Temple's bound with a proved gap for a 2×5 ladder in the Hubbard model

The 10 sites have one orbital each, and the 13 bonds are 1–2–3–4–5, 6–7–8–9–10, 1–6, 2–7, 3–8, 4–9 and 5–10. The Hamiltonian is H = −t Σ hᵢⱼ + U Σ nᵢ↑nᵢ↓, where hᵢⱼ = Σσ (c†ᵢσ cⱼσ + h.c.) hops along a bond. Here t = 1 and U = 6, so energies are in units of t.

With three electrons and total spin 1/2, this finite lattice model has 330 multiplets, with energies E₀ ≤ E₁ ≤ …. We bound E₀ from both sides, using only products of the Hamiltonian with vectors.

Bounds are rounded outwards: lower ones (including Temple's ρ) down, and upper ones (the mean energies) up. Differences and percentages come from the printed numbers.

Temple's inequality says that a state with mean energy m and variance σ² gives E₀ ≥ m − σ²/(ρ − m), provided that m < ρ ≤ E₁. It follows from ⟨(H − E₀)(H − ρ)⟩ ≥ 0. A Ritz value for E₁ is an upper bound, so it can't serve as ρ. But the repulsion is positive, so no level Eⱼ falls as U grows, and at U = 0 all are known. The one-electron levels are ±2.732, ±2, ±1, ±0.732 and 0 (twice). Listing their occupations from the lowest up, the free doublets begin:

level | occupations | energy
E₀ | 21 | −7.464
E₁ | 12 | −6.732
E₂ | 201 | −6.464
E₃ | 2001 | −6.196
E₄–E₅ | 111 | −5.732

The free E₁ gives ρ = −6.733, but at U = 6 the best trial state has m = −6.845659, which leaves little room. So start from E₂ ≥ −6.465 and raise U in steps, with the start and the steps planned from the numerical low spectrum up to the final U. Eⱼ ≥ x means that at most j levels lie below x, so finding i of them in a window under x leaves at most j − i below the window, there and at all larger U. Residuals verify each value to 10⁻⁴ (<0.01 s in all, without the planning).

U | known | eigenvalues found below that | conclusion
1.75 | E₂ ≥ −6.465 | −6.4721 | E₁ ≥ −6.473

So ρ = −6.473 is valid at U = 6. The trial states are Lanczos vectors grown from the free ground doublet, which has Σ⟨nᵢ↑nᵢ↓⟩ = 4×0.00694 + 4×0.03125 + 2×0.02778 = 0.20832, and so m ≈ −7.464 + 6×0.20832. The tridiagonal matrix begins with −6.21, 3.66, 0.10, 0.73, 2.35 on its diagonal and 2.44, 2.48, 2.73, 4.01 beside it. Lehmann's bound is Temple's for the vector of the same Krylov space that makes it highest. Widths are shares of the 0.632 that m gains in all.

Lanczos steps | m ≥ E₀ | σ² | ρ − m | Temple | width | Lehmann | width
0 | −6.214 | 5.94 | −0.259 | no bound | – | no bound | –
1 | −6.782 | 0.316 | 0.309 | −7.81 | 163% | −7.77 | 156%
2 | −6.8319 | 0.0568 | 0.3589 | −7.00 | 27% | −6.97 | 22%
3 | −6.8407 | 0.0220 | 0.3677 | −6.901 | 9.5% | −6.881 | 6.4%
4 | −6.844 | 0.00699 | 0.371 | −6.863 | 3.0% | −6.857 | 2.1%
6 | −6.84557 | 0.000549 | 0.37257 | −6.8471 | 0.24% | −6.8467 | 0.18%
8 | −6.845659 | 0.000017 | 0.372659 | −6.845705 | 0.0073% | −6.845696 | 0.0059%

Taking E₀ ≈ −6.845659, after two steps the upper bound is off by 0.0138 and Temple's by 0.15. The inequality allows the admixed states to sit at ρ, 0.373 above E₀, while their typical excitation energy σ²/(m − E₀) is 0.0568/0.0138 ≈ 4.1. The numerical E₁ ≈ −6.237 in place of ρ would narrow Temple's last bracket by a factor of 1.63. Temple's last bound is −6.845705, and Lehmann's best gives −6.845696 ≤ E₀ ≤ −6.845659. This doublet is nondegenerate, with the next at least 0.372659 higher.